Proving Temple's hypothesis for ¹Σ⁺, ³Σ⁺ and ³Π in CHeH⁷⁺ (line, R = 0.8 bohr)

Two electrons move in the continuum around fixed nuclei: C, He and H lie on a line in that order, with spacing R, where R = 0.8. In atomic units Ĥ = h₁ + h₂ + 1/r₁₂, with h = −∇²/2 − 6/r_C − 2/r_He − 1/r_H. Energies omit the nuclear repulsion, 2/0.8 + 12/0.8 + 6/1.6 = 21.25. The point group is C∞v, of whose rotations about the z axis only multiples of 45° are used to sort the states. In each of the sectors ¹Σ⁺ (totally symmetric), ³Σ⁺ and ³Π (transforming like x), the levels are E₀ ≤ E₁ ≤ …, with each multiplet counted once. How much repulsion must a bound on E₁ keep for Temple's inequality to bound E₀?

Bounds are rounded outwards (lower ones and ρ down, upper ones up). Gaps and widths come from the printed numbers, and the gaps are rounded up.

For a normalized ψ of K symmetrized correlated Gaussians, λ = ⟨Ĥ⟩ is an upper bound and r = (Ĥ − λ)ψ is the residual. If λ < ρ ≤ E₁, then (Ĥ − E₀)(Ĥ − ρ) ≥ 0, which gives Temple's E₀ ≥ λ − ‖r‖²/(ρ − λ). Even with half its kinetic energy, h is certified to stay above −42. So with T the electrons' kinetic energy and any s > 0, Ĥ + c ≥ (T + s)/2 for c = 84 + s/2. Dividing the product by Ĥ + c discounts the residual's short wavelengths, and gives the weighted bound E₀ ≥ λ − μ(ρ + c)/(ρ − λ) for a certified μ ≥ 2⟨r|(T + s)⁻¹|r⟩. Both norms are rounded up far enough to cover the rounding of λ.

The states of h below −3.14 are counted by the eigenvalues above 1 of its Birman–Schwinger kernel. Expanding that in 1518 Sturmians, with a bound on the rest, shows that eigenvalue number 15 is at most 0.974, so there are only 14: 6×σ + 3×π + δ. Gaussian orbitals |i⟩ approximate those, and 7×σ + 3×π + δ more, marked °, allow for correlation. Bounds on their residuals prove h ≥ Σ eᵢ|i⟩⟨i| − 3.14(1 − P), where P projects on all 29. These are the main ones used below, with their radius about the centre of charge, their mean inverse distance from each kind of centre (which shows where they sit) and their e:

orbital | √⟨r²⟩ | ⟨1/r_C⟩ | ⟨1/r_He⟩ | ⟨1/r_H⟩ | e
1σ | 0.449 | 5.98 | 1.28 | 0.63 | −21.155
2σ | 0.668 | 1.55 | 2.65 | 1.09 | −9.674
1π | 0.852 | 1.59 | 1.13 | 0.65 | −7.218
3σ | 1.13 | 1.59 | 0.80 | 0.51 | −6.512
4σ | 1.2 | 1.09 | 1.27 | 1.61 | −5.413
2π | 1.3 | 0.91 | 0.99 | 0.82 | −4.395
3π | 1.9 | 0.78 | 0.64 | 0.46 | −3.575
6σ | 2.2 | 0.76 | 0.50 | 0.37 | −3.264
7σ° | 1.3 | 1.20 | 1.20 | 1.02 | −2.782
4π° | 1.3 | 1.53 | 0.85 | 0.58 | −1.848
9σ° | 1.4 | 1.10 | 2.56 | 1.12 | −1.496
5π° | 1.3 | 1.24 | 1.52 | 0.71 | −1.107
10σ° | 1.5 | 1.28 | 1.69 | 0.64 | −0.830
11σ° | 0.84 | 1.66 | 2.52 | 1.51 | 3.041
6π° | 0.64 | 3.69 | 1.32 | 0.66 | 4.322
12σ° | 0.62 | 4.39 | 1.61 | 0.82 | 7.466

Without repulsion a configuration has its bare energy, the sum of its e. A state with an electron outside P is only known to lie above −21.155 − 3.14 = −24.295, a ceiling on every bound from these orbitals. Bazley's projection restores part of the repulsion: by Cauchy–Schwarz, 1/r₁₂ is at least the operator that is (Q r₁₂ Q)⁻¹ on a set Q of configurations and 0 elsewhere, so that replacement lowers every level. A bound is set either by an eigenvalue of the matrix inside Q or by something left outside. Q starts from the lowest two configurations. Each later step adds the lowest one outside if that holds the bound down, and otherwise the one that gains most at that step. The first few give a certificate: with their bare energies D on a diagonal and a rounded matrix M ≥ Q r₁₂ Q, completing squares in D + M⁻¹ − x leaves as many negative ones as there are eigenvalues below x. That is done with the exact M⁻¹ and shown rounded, without terms under 0.0005, and rounding M and x can leave it a little below the table's row for the same configurations. The conclusions use each table's last row, and not these short certificates. Each table also shows how far below λ the two bounds on E₀ fall with that ρ, rounded up.

¹Σ⁺ has 13·14/2 (σ⊗σ) + 6·7/2 (π⊗π) + 2·3/2 (δ⊗δ) = 115 configurations. With K = 128 (7.8 s), λ = −38.7257580, ‖r‖² = 6.73, s = 20, c = 94 and μ = 4.15×10⁻⁶.

added to Q | its bare energy | ρ set by | ρ | ρ − λ | Temple gap | weighted gap
nothing |  | 1σ 2σ | −30.829 | 7.8967580 | 0.853 | 0.0000332
(1σ)² | −21.155 − 21.155 = −42.310 | 1σ 2σ | −30.829 | 7.8967580 | 0.853 | 0.0000332
1σ 2σ | −21.155 − 9.674 = −30.829 | Q's matrix | −29.619 | 9.1067580 | 0.740 | 0.0000294
1σ 4σ | −21.155 − 5.413 = −26.568 | Q's matrix | −29.565 | 9.1607580 | 0.735 | 0.0000292
1σ 7σ° | −21.155 − 2.782 = −23.937 | Q's matrix | −29.527 | 9.1987580 | 0.732 | 0.0000291
1σ 12σ° | −21.155 + 7.466 = −13.689 | Q's matrix | −29.498 | 9.2277580 | 0.730 | 0.0000291
1σ 11σ° | −21.155 + 3.041 = −18.114 | Q's matrix | −29.489 | 9.2367580 | 0.729 | 0.0000290
all 115 |  | Q's matrix | −29.392 | 9.3337580 | 0.722 | 0.0000288

Dropping the repulsion already gives ρ > λ. For the first three, with x = −29.567:

rows of M | rows of M⁻¹, to four decimals | diagonal of D + M⁻¹ − x
0.367  −0.072  −0.037 | 2.7907  0.2722  0.1242 | −9.9523
−0.072  0.845  −0.234 | 0.2722  1.2699  0.2286 | 0.0079
−0.037  −0.234  1.344 | 0.1242  0.2286  0.7873 | 3.7863

The quadratic form is about −9.952(v₁ − 0.027v₂ − 0.012v₃)² + 3.788(v₃ + 0.061v₂)² + 0.0012v₂². Outside Q nothing is below 1σ 3σ at −27.667, so E₁ ≥ −29.567, against the table's −29.565.

³Σ⁺ has 13·12/2 (σ⊗σ) + 6·5/2 (π⊗π) + 2·1/2 (δ⊗δ) = 94 configurations. With K = 256 (21 s), λ = −29.547690, ‖r‖² = 4.75, s = 20, c = 94 and μ = 1.06×10⁻⁵.

added to Q | its bare energy | ρ set by | ρ | ρ − λ | Temple gap | weighted gap
nothing |  | 1σ 3σ | −27.667 | 1.880690 | 2.53 | 0.000374
1σ 2σ | −21.155 − 9.674 = −30.829 | 1σ 3σ | −27.667 | 1.880690 | 2.53 | 0.000374
1σ 3σ | −21.155 − 6.512 = −27.667 | Q's matrix | −26.598 | 2.949690 | 1.62 | 0.000243
1σ 6σ | −21.155 − 3.264 = −24.419 | 1σ 4σ | −26.568 | 2.979690 | 1.60 | 0.000240
1σ 4σ | −21.155 − 5.413 = −26.568 | Q's matrix | −26.564 | 2.983690 | 1.60 | 0.000240
1σ 10σ° | −21.155 − 0.830 = −21.985 | Q's matrix | −26.532 | 3.015690 | 1.58 | 0.000238
1σ 9σ° | −21.155 − 1.496 = −22.651 | Q's matrix | −26.522 | 3.025690 | 1.57 | 0.000237
all 94 |  | Q's matrix | −26.457 | 3.090690 | 1.54 | 0.000232

Dropping the repulsion already gives ρ > λ. For the first three, with x = −26.566:

rows of M | rows of M⁻¹, to four decimals | diagonal of D + M⁻¹ − x
0.885  −0.062  −0.018 | 1.1360  0.0807  0.0216 | −3.1270
−0.062  0.942  −0.259 | 0.0807  1.1083  0.1507 | 0.0073
−0.018  −0.259  1.915 | 0.0216  0.1507  0.5428 | 2.6898

The quadratic form is about −3.127(v₁ − 0.026v₂ − 0.007v₃)² + 2.690(v₃ + 0.056v₂)² + 0.0009v₂². Outside Q nothing is below 1σ 4σ at −26.568, so E₁ ≥ −26.568.

³Π has 13·6 (σ⊗π) + 6·2 (π⊗δ) = 90 configurations. With K = 256 (44 s), λ = −27.001385, ‖r‖² = 5.80, s = 20, c = 94 and μ = 2.28×10⁻⁵. This ψ also reaches ³Φ, which Bazley's bound puts above −24.295.

added to Q | its bare energy | ρ set by | ρ | ρ − λ | Temple gap | weighted gap
nothing |  | 1σ 2π | −25.550 | 1.451385 | 4.00 | 0.001076
1σ 1π | −21.155 − 7.218 = −28.373 | 1σ 2π | −25.550 | 1.451385 | 4.00 | 0.001076
1σ 2π | −21.155 − 4.395 = −25.550 | Q's matrix | −24.801 | 2.200385 | 2.64 | 0.000718
1σ 4π° | −21.155 − 1.848 = −23.003 | Q's matrix | −24.752 | 2.249385 | 2.58 | 0.000702
1σ 5π° | −21.155 − 1.107 = −22.262 | Q's matrix | −24.739 | 2.262385 | 2.57 | 0.000699
1σ 6π° | −21.155 + 4.322 = −16.833 | Q's matrix | −24.735 | 2.266385 | 2.56 | 0.000697
3σ 2π | −6.512 − 4.395 = −10.907 | Q's matrix | −24.734 | 2.267385 | 2.56 | 0.000697
all 90 |  | Q's matrix | −24.720 | 2.281385 | 2.55 | 0.000693

Dropping the repulsion already gives ρ > λ. For the first three, with x = −24.754:

rows of M | rows of M⁻¹, to four decimals | diagonal of D + M⁻¹ − x
0.841  −0.143  −0.100 | 1.2372  0.1697  0.1622 | −2.3818
−0.143  1.373  −0.346 | 0.1697  0.8128  0.2651 | 0.0168
−0.100  −0.346  1.125 | 0.1622  0.2651  0.9848 | 2.7358

The quadratic form is about 2.736(v₃ + 0.059v₁ + 0.097v₂)² − 2.391(v₁ − 0.064v₂)² + 0.0010v₂². Outside Q nothing is below 1σ 3π at −24.730, so E₁ ≥ −24.754, against the table's −24.752.

Below, E₀ is enclosed by λ and the smallest gap. Separate Ritz calculations bound E₁ from above. The width of E₀'s enclosure is given relative to the ionization energy (the ion's ground energy, from a separate trial function, less this level's upper bound: −21.151 + 38.725 = 17.574 for ¹Σ⁺, −21.151 + 29.547 = 8.396 for ³Σ⁺, −21.151 + 27.001 = 5.850 for ³Π).

sector | leading configurations of E₀ → E₁ (uncertified) | E₀ | width | E₁ | E₁ − E₀
¹Σ⁺ | (1σ)² (99%) → 1σ 2σ (98%) | [−38.7257868, −38.7257580] | 0.00016% | [−29.392, −29.335] | [9.333, 9.391]
³Σ⁺ | 1σ 2σ (99%) → 1σ 3σ (98%) | [−29.547922, −29.547690] | 0.0028% | [−26.457, −26.441] | [3.090, 3.107]
³Π | 1σ 1π (98%) → 1σ 2π (99%) | [−27.002078, −27.001385] | 0.012% | [−24.72, −24.670] | [2.281, 2.333]

The second Ritz value of ψ's Gaussians, −29.289 in ¹Σ⁺ and −26.431 in ³Σ⁺, is above E₁ and would be a false ρ. The lowest triplet is ³Σ⁺, as the same methods give ³Π ≥ −27.002078 and at least −24.295 in every other sector.